Free energy of the Ising antiferromagnet in a field on the stacked checkerboard lattice

The infinite stacked checkerboard lattice has sites A and B in each cell (x,y,z). The bonds are A–A(1,0,0), A–A(0,0,1), A–B, A–B(1,0,0), A–B(0,−1,0), A–B(1,−1,0), B–B(0,1,0), B–B(0,0,1) and their translates, where a bare letter means cell 0. Each site has a spin + or −, and δᵢⱼ is 1 for equal spins and 0 otherwise, while uᵢ is 1 for + and 0 for −. The Boltzmann weight has a factor (3/4)^δᵢⱼ for each bond and 4^uᵢ for each site. Up to a shift of the energy's zero, that is H = −ΣJσᵢσⱼ − hΣσᵢ with βJ = −0.144 and βh = 0.693. Z sums these weights on a box of N sites with free boundaries. Bound p = lim (ln Z)/N, which is −βf per site.

Bounds are rounded outwards (lower ones down, upper ones up). Gaps and percentages come from the printed numbers, unless stated otherwise.

Give the states +, − independent probabilities (17/26, 9/26) on every site. By Gibbs–Bogoliubov, p is at least any state's entropy plus its mean log weight, here 0.64503 + (370/169) ln(3/4) + (17/26) ln 4, so p ≥ 0.9216.

Order the sites by z, then y, then x, then letter, and write the weight as a product of one factor W per site, which depends on that site and on a few earlier ones, its shield. Summing over the last site turns its W into a number R(shield), and so on backwards, so each site multiplies Z by between min R and max R. Moving a positive factor from some sites in one W to their translates in another leaves p unchanged, and can make R more even. Each site is numbered 0, and its shield 1, 2, … is the first k of its list.
A: A(−1,0,0), B(1,−1,0), B(0,−1,0), A(0,0,−1), B(2,−1,0), B(1,0,−1), A(1,0,−1), B(0,0,−1), A(0,1,−1), B(−1,0,0), A(1,1,−1), B(3,−1,0), B(1,1,−1)
B: A, A(−1,0,0), B(0,−1,0), B(0,0,−1), B(−1,0,0), B(0,1,−1), A(0,1,−1), A(−1,1,−1), B(1,−1,0), B(−2,0,0), A(0,2,−1), B(1,1,−1), A(−1,2,−1)

With nothing moved, only the sites that interact with site 0 matter.
A: W = (3/4)^(δ₀₁ + δ₀₂ + δ₀₃ + δ₀₄) · 4^u₀, so R(++++) = 81/64 + 1 = 145/64, R(+++−) = R(++−+) = R(+−++) = R(−+++) = 27/16 + 3/4 = 39/16, R(+−−−) = R(−+−−) = R(−−+−) = R(−−−+) = 3 + 27/64 = 219/64, R(−−−−) = 4 + 81/256 = 1105/256, and otherwise R = 45/16.
B: W = (3/4)^(δ₀₁ + δ₀₂ + δ₀₃ + δ₀₄) · 4^u₀, so R(++++) = 81/64 + 1 = 145/64, R(+++−) = R(++−+) = R(+−++) = R(−+++) = 27/16 + 3/4 = 39/16, R(+−−−) = R(−+−−) = R(−−+−) = R(−−−+) = 3 + 27/64 = 219/64, R(−−−−) = 4 + 81/256 = 1105/256, and otherwise R = 45/16.
Hence 145/64 × 145/64 ≤ e^(2p) ≤ 1105/256 × 1105/256, and 0.817 ≤ p ≤ 1.463.

At k = 4, move factors from 1 of A to 0 of A; 4 of A to 0 of A; 3 of A to 0 of B; 2 of B to 0 of A; 3 of B to 0 of B and 4 of B to 0 of B.
A: W = (3/4)^(δ₀₁ + δ₀₂ + δ₀₃ + δ₀₄) · 4^u₀ · (6/7)^(3u₀ − u₁ − u₃ − u₄), so R(++++) = 2.854, R(+++−) = R(++−+) = R(−+++) = 2.467, R(++−−) = R(−++−) = R(−+−+) = 1.653 + 0.656 = 2.309, R(+−++) = 1.68750 + 1.19097 ≈ 2.878, R(+−+−) = R(+−−+) = R(−−++) = 2.694, R(+−−−) = R(−−+−) = R(−−−+) = 2.696, R(−+−−) = 2.311, R(−−−−) = 2.835.
B: W = (3/4)^(δ₀₁ + δ₀₂ + δ₀₃ + δ₀₄) · 4^u₀ · (6/7)^(3u₀ − u₂ − u₃ − u₄), so R(++++) = 2.854, R(+++−) = R(++−+) = R(+−++) = 2.467, R(++−−) = R(+−+−) = R(+−−+) = 1.653 + 0.656 = 2.309, R(+−−−) = 2.311, R(−+++) = 1.68750 + 1.19097 ≈ 2.878, R(−++−) = R(−+−+) = R(−−++) = 2.694, R(−+−−) = R(−−+−) = R(−−−+) = 2.696, R(−−−−) = 2.835.
Hence, rounding outwards, 2.309 × 2.309 ≤ e^(2p) ≤ 2.879 × 2.879, and 0.836 ≤ p ≤ 1.058.

Next, arbitrary moved factors are optimized for each side separately, the lower one by a local search. The upper bound is then the Markov entropy decomposition, which replaces the entropy per site by that of a site given its shield. Gaps are relative to Δ = p − 0.8109, the gain over uniformly random states, which is 0.141 at the midpoint of the best bounds.
k | shield states | p ≥ | p ≤ | gap/Δ | time
4 | 32 | 0.931 | 0.974 | 30% | 0.2 s
5 | 64 | 0.931 | 0.970 | 28% | 0.2 s
6 | 128 | 0.935 | 0.969 | 24% | 0.3 s
7 | 256 | 0.940 | 0.966 | 18% | 0.4 s
9 | 1,024 | 0.9471 | 0.9552 | 5.7% | 1 s
11 | 4,096 | 0.9477 | 0.9549 | 5.1% | 6 s
13 | 16,384 | 0.9483 | 0.9547 | 4.5% | 36 s

The Bethe approximation, 0.9549, lies 0.14% of Δ above the best upper bound. At k = 7, the upper bound is 1.463 with nothing moved, 1.047 with one-site factors, 0.967 with pairs and 0.966 with triples, as with all factors. Leaving one site that doesn't interact with site 0 out of a k = 7 shield raises the unrounded upper bound by these shares of Δ: for A, B(2,−1,0) 0.53%, B(1,0,−1) 0.97%, A(1,0,−1) 1.7%; for B, B(−1,0,0) 0.42%, B(0,1,−1) 0.081%, A(0,1,−1) 0.23%.

The local distribution that attains the k = 13 upper bound has, uncertified, ⟨δᵢⱼ⟩ = 0.487 and ⟨uᵢ⟩ = 0.648, against 0.547 and 0.654 in the product state. With the weight 4^(uᵢ) changed to w^(uᵢ), w = 16/5 gives p ≤ 0.8128 and w = 5 gives p ≤ 1.1019. As p is convex in ln w, with slope ⟨uᵢ⟩, chords to p ≥ 0.9483 prove 0.607 ≤ ⟨uᵢ⟩ ≤ 0.689, averaged over sites.